Effective mass along ∇x from the ground state's density, in a tetragonal lattice with space group P4bm

In the infinite continuum, H = −∇² + (∇²√ρ)/√ρ has ground state √ρ, where

ρ = 1 − 0.5 C₁ − 0.5 C₂ − 0.25 C₃
C₁ = cos z
C₂ = cos x cos y sin z
C₃ = sin 2x sin y − sin x sin 2y

The coordinates are the phases of the reciprocal basis vectors, in which ∇² = ∂x² + ∂y² + 0.75∂z². For small k along ∇x the lowest band is φ|k|². Bound φ = m/m*, which is also a mean-field condensate's superfluid fraction at this density.

Bounds are rounded outwards (lower ones down, upper ones up). Percentages come from the printed numbers.

For periodic u, the state √ρ exp(iκ(x + u)) has energy κ²J, where J = ⟨ρ|∇(x + u)|²⟩ is a mean over the cell. The best u is exact to order κ², so φ = min J. Subdividing the cell proves 0.08 ≤ ρ ≤ 1.92, so φ ≥ 0.08. By Cauchy–Schwarz, any conserved current also gives a lower bound. A uniform one gives φ ≥ 1/⟨1/ρ⟩ ≥ 0.74, and straight streamlines (Leggett) the mean of each line's harmonic mean, φ ≥ 0.91. At fixed x, ρ averages to 1, so no u(x) improves on φ ≤ 1.

Any u has a residual r = ∇·ρ∇(x + u), and correcting it would lower J by exactly ⟨r (−∇·ρ∇)⁻¹ r⟩. Replacing ρ there by its extremes puts the minimum between J − R/0.08 and J − R/1.92, where R = ⟨r (−∇²)⁻¹ r⟩. These 23 waves are needed, with −∇²f = tf:

wave | t | mean square
f₁ = sin x cos y sin z | 2.75 | 1/8
f₂ = cos 2x sin y | 5 | 1/4
f₃ = cos x sin 2y | 5 | 1/4
f₄ = sin y sin z | 1.75 | 1/4
f₅ = sin x cos y | 2 | 1/4
f₆ = sin 2x | 4 | 1/2
f₇ = sin x cos y sin 2z | 5 | 1/8
f₈ = cos 2x sin y sin z | 5.75 | 1/8
f₉ = cos 2x sin y cos z | 5.75 | 1/8
f₁₀ = cos x sin 2y sin z | 5.75 | 1/8
f₁₁ = cos x sin 2y cos z | 5.75 | 1/8
f₁₂ = sin 2x cos 2z | 7 | 1/4
f₁₃ = sin 2x cos 2y | 8 | 1/4
f₁₄ = sin 3y sin z | 9.75 | 1/4
f₁₅ = sin 3x cos y | 10 | 1/4
f₁₆ = sin x cos 3y | 10 | 1/4
f₁₇ = sin 2x cos 2y cos 2z | 11 | 1/8
f₁₈ = cos 3x sin 2y sin z | 13.75 | 1/8
f₁₉ = cos 2x sin 3y sin z | 13.75 | 1/8
f₂₀ = sin 4x | 16 | 1/2
f₂₁ = sin 3x cos 3y | 18 | 1/4
f₂₂ = sin 4x cos 2y | 20 | 1/4
f₂₃ = sin 2x cos 4y | 20 | 1/4

∇x·∇C₁ = 0, ∇x·∇C₂ = −f₁ and ∇x·∇C₃ = 2 f₂ − f₃. So u = 0 has r = 0.5 f₁ − 0.5 f₂ + 0.25 f₃ and R = 0.5²×(1/8)/2.75 + 0.5²×(1/4)/5 + 0.25²×(1/4)/5 ≈ 0.02699, giving 0.662 ≤ φ ≤ 0.986, which gains nothing from below. Next vary u in f₁, f₂ and f₃.

−∇·(C₁∇f₁) = (7/4) f₇
−∇·(C₂∇f₁) = (1/4) f₆ − (7/16) f₁₂ + (1/2) f₁₃ − (11/16) f₁₇
−∇·(C₃∇f₁) = (1/16) f₄ + (7/16) f₈ + (7/16) f₁₀ − (15/16) f₁₄ − (23/16) f₁₈ + (23/16) f₁₉
−∇·(C₁∇f₂) = 5 f₉
−∇·(C₂∇f₂) = f₁₀ + 2 f₁₈
−∇·(C₃∇f₂) = (1/4) f₅ − (5/4) f₁₅ − (5/4) f₁₆ + 2 f₂₀ + (9/4) f₂₁ − (5/2) f₂₂
−∇·(C₁∇f₃) = 5 f₁₁
−∇·(C₂∇f₃) = (1/2) f₄ + f₈ + (3/2) f₁₄ + 2 f₁₉
−∇·(C₃∇f₃) = (1/4) f₅ − (1/2) f₆ + (5/4) f₁₅ − (5/4) f₁₆ − (9/4) f₂₁ + (5/2) f₂₃

With coefficients c₁, c₂ and c₃, J = 1 − 0.125 c₁ + 0.25 c₂ − 0.125 c₃ + 0.34375 c₁² + 1.25 c₂² + 1.25 c₃². Near its minimum, u = 0.18 f₁ − 0.1 f₂ + 0.05 f₃ has J ≈ 0.9730 and
r = 0.005 f₁ + 0.0153125 f₄ − 0.003125 f₅ + 0.01625 f₆ + 0.1575 f₇ + 0.0446875 f₈ − 0.25 f₉ − 0.0303125 f₁₀ + 0.125 f₁₁ − 0.039375 f₁₂ + 0.045 f₁₃ − 0.0046875 f₁₄ + 0.046875 f₁₅ + 0.015625 f₁₆ − 0.061875 f₁₇ − 0.1646875 f₁₈ + 0.1146875 f₁₉ − 0.05 f₂₀ − 0.084375 f₂₁ + 0.0625 f₂₂ + 0.03125 f₂₃.
Then R ≈ 0.00328 (its largest parts being 41% from f₉, 19% from f₇ and 10% from f₁₁), so 0.932 ≤ φ ≤ 0.972. The best u has the symmetry of ∇x·∇ρ, and all such waves up to a cutoff give:

symmetrized waves in u | J ≤ | φ ≥ | φ ≤ | width/(1 − φ) | time
15 with t ≤ 5 | 0.973 | 0.938 | 0.971 | 104% | 1 ms
33 with t ≤ 9 | 0.970 | 0.957 | 0.970 | 41% | 6 ms
76 with t ≤ 16 | 0.9691 | 0.9641 | 0.9689 | 15% | 2 ms
168 with t ≤ 26.75 | 0.96847 | 0.96761 | 0.96844 | 2.6% | 11 ms
374 with t ≤ 45.75 | 0.96834 | 0.96822 | 0.96834 | 0.38% | 20 ms

So 1.03269 ≤ m*/m ≤ 1.03283. Second order in ρ − 1 gives 1 − 0.02699, which is provably too high, by about 15% of 1 − φ. Along ∇z, φ lies in [0.8519, 0.8520], so that direction is heavier.

Changing the modulation gives:

ρ | second order | certified φ
1 − 0.25 C₁ − 0.25 C₂ − 0.125 C₃ | 0.9933 | [0.9930, 0.9931]
1 − 0.5 C₂ − 0.25 C₃ | 0.9730 | [0.9719, 0.9720]
1 − 0.5 C₁ − 0.25 C₃ | 0.9844 | [0.9815, 0.9816]
1 − 0.5 C₁ − 0.5 C₂ | 0.9886 | [0.9875, 0.9876]